Casimir bounds for Mn₈Cr₄ as a square prism with all its sides capped

Sites 1…8 are Mn²⁺ (s = 5/2); sites 9, 10, 11, 12 are Cr³⁺ (s = 3/2). H = Σ J Sᵢ·Sⱼ over 28 bonds (model values, cm⁻¹):
J = 8 on 1–9, 1–12, 2–9, 2–10, 3–10, 3–11, 4–11, 4–12, 5–9, 5–12, 6–9, 6–10, 7–10, 7–11, 8–11, 8–12
J = 2 on 1–2, 1–4, 1–5, 2–3, 2–6, 3–4, 3–7, 4–8, 5–6, 5–8, 6–7, 7–8
Bound E₀, the lowest of its 4.3×10⁸ energies, by splitting H into solvable pieces.

Bounds are rounded outwards (lower ones down, upper ones up). Gaps, the slack and its shares come from the printed numbers.

If H is a sum of pieces, E₀ is at least the sum of their lowest eigenvalues. S(A) sums the spins on the sites A, so S(A)² = Σ s(s+1) + 2Σ Sᵢ·Sⱼ. Two such spins of sizes a and b, coupled to c (written a ⊗ b → c), have S(A)·S(B) = [c(c+1) − a(a+1) − b(b+1)]/2. Images are under the 16 symmetries generated by (2 4)(6 8)(9 12)(10 11), (1 2)(3 4)(5 6)(7 8)(10 12) and (1 5)(2 6)(3 7)(4 8).

Minimizing each bond, E₀ ≥ −12×2×(5/2)×(5/2 + 1) − 16×8×(3/2)×(5/2 + 1) = −882. That would need S₁·S(2,4,5,9,12) = −3×8.75 − 2×5.25 = −36.75, below its minimum −28.75.

A star is a site with some of its neighbours. A linear program shares the couplings among stars:
  S₁·S(2,4,5,9,12) ≥ −(5/2)×(21/2 + 1) = −28.75 [8 images]
  7 S₉·S(1,2,5,6) ≥ −7×(3/2)×(10 + 1) = −115.5; likewise S₁₀·S(2,3,6,7), S₁₁·S(3,4,7,8) and S₁₂·S(1,4,5,8)
Pairs in several pieces get their full J: 2×1 = 2 on 1–2, 1–5; 7 + 1 = 8 on 1–9 (and pairs equivalent by symmetry). So E₀ ≥ −8×28.75 − 4×115.5 = −692. No weights do better: ⟨Sᵢ·Sⱼ⟩ = −6.25 on 1–2; −8 on 1–5; −4.125 on 1–9 (and images) obeys all such inequalities at this energy. But it makes S(1,5,9)² = 21.25 + 2×(−8 − 2×4.125) = −11.25, below its minimum 0.75.

Adding triangles:
  5 S₉·S(1,2,5,6) ≥ −5×(3/2)×(10 + 1) = −82.5; likewise S₁₀·S(2,3,6,7), S₁₁·S(3,4,7,8) and S₁₂·S(1,4,5,8)
  S(1,2,9)² ≥ (1/2)×(3/2) = 0.75 [8 images]
  0.5 S(1,5,9)² ≥ 0.5×(1/2)×(3/2) = 0.375 [8 images]
Pairs in several pieces get their full J: 2×1 = 2 on 1–5; 5 + 2 + 1 = 8 on 1–9 (and pairs equivalent by symmetry). Subtract the squares' s(s+1) terms, 12×3.75 + 24×8.75 = 255. So E₀ ≥ −4×82.5 + 8×0.75 + 8×0.375 − 255 = −576. Bicliques such as S(1,6)·S(2,5,9) gain nothing.

S(A)², S(B)² and S(A)·S(B) commute, so mixed pieces are solvable too, bonded or not:
  8 S₉·S(1,2,5,6) + (17/22) S(1,2,5,6)² is least at 3/2 ⊗ 7 → 11/2: 8×(−12) + (17/22)×56 = −580/11 [4 images]
  −(6/11) S(1,2)·S(5,6) + (5/22) S(1,2)² + (5/22) S(5,6)² is least at 5 ⊗ 5 → 10: −(6/11)×25 + (5/22)×30 + (5/22)×30 = 0 [4 images]
  −S₁·S₆ ≥ −(5/2)×(5/2) = −25/4; likewise S₁·S₈, S₂·S₅, S₂·S₇, S₃·S₆, S₃·S₈, S₄·S₅ and S₄·S₇
Pairs in several pieces get their full J: 17/11 + 5/11 = 2 on 1–2; 2×17/11 − 2×6/11 = 2 on 1–5; 17/11 − 6/11 − 1 = 0 on 1–6 (and pairs equivalent by symmetry). Subtract the squares' s(s+1) terms, 16×(35/4) = 140. So E₀ ≥ −4×580/11 − 8×25/4 − 140 = −4410/11.

Any state's mean energy bounds E₀ from above. A collinear state with 9, 10, 11, 12 down frustrates 1–2, 1–4, 1–5, 2–3, 2–6, 3–4, 3–7, 4–8, 5–6, 5–8, 6–7, 7–8 and gives −16×30 + 12×12.5 = −330. In a coupled state Sᵢ acts as gᵢS(A) (projection theorem), with g = 1 at first. Joining A to B adds the energy K times the product S(A)·S(B), where K = Σ J gᵢgⱼ over the bonds between them:
  Align S(1,3,6,8) to 10: g = 1/4.
  Align S(2,4,5,7) to 10: g = 1/4.
  Align S(9,10,11,12) to 6: g = 1/4.
  S(1,3,6,8) with S(2,4,5,7), 10 ⊗ 10 → 16: product (272 − 110 − 110)/2 = 26, K = 12×2×(1/4)×(1/4) = 1.5, energy 39; g scales by 1/2 and 1/2.
  S(1…8) with S(9,10,11,12), 16 ⊗ 6 → 10: product (110 − 272 − 42)/2 = −102, K = 16×8×(1/8)×(1/4) = 4, energy −408.
So E₀ ≤ 39 − 408 = −369, with S = 10.

method | certified E₀ | relative gap to −391.18
28 bonds | ≥ −882.00 | 125%
+ 252 stars | ≥ −692.00 | 77%
+ 16 triangles | ≥ −576.00 | 47%
+ 34 bicliques | ≥ −576.00 | 47%
16 pieces as above | ≥ −400.91 | 2.5%
SDP, ⟨O†O⟩ ≥ 0 for O linear in the spins (9 moments, <0.1 s) | ≥ −530.01 | 35%
SDP, O quadratic (189 moments, 0.3 s) | ≥ −395.06 | 0.99%
collinear | ≤ −330.00 | 16%
coupled | ≤ −369.00 | 5.7%
matrix-product state (80 multiplets kept, S = 10, 5 s) | ≤ −391.18 | 0

Uncertified ⟨Sᵢ·Sⱼ⟩, averaged over images, in the matrix-product state (coupled state in brackets): 1.49 (1.63) on 1–2, 1.65 (1.63) on 1–5, −3.35 (−3.19) on 1–9. The last split's slack, −391.18 + 400.91 = 9.73, divides among its pieces by how far their means in that state (from unrounded correlations) exceed their minima:
piece | mean | minimum | share with images
8 S₉·S(1,2,5,6) + (17/22) S(1,2,5,6)² | −51.69 | −580/11 | 43%
−(6/11) S(1,2)·S(5,6) + (5/22) S(1,2)² + (5/22) S(5,6)² | 0.94 | 0 | 39%
−S₁·S₆ | −6.022 | −6.25 | 19%
Rounding makes the shares total 101%.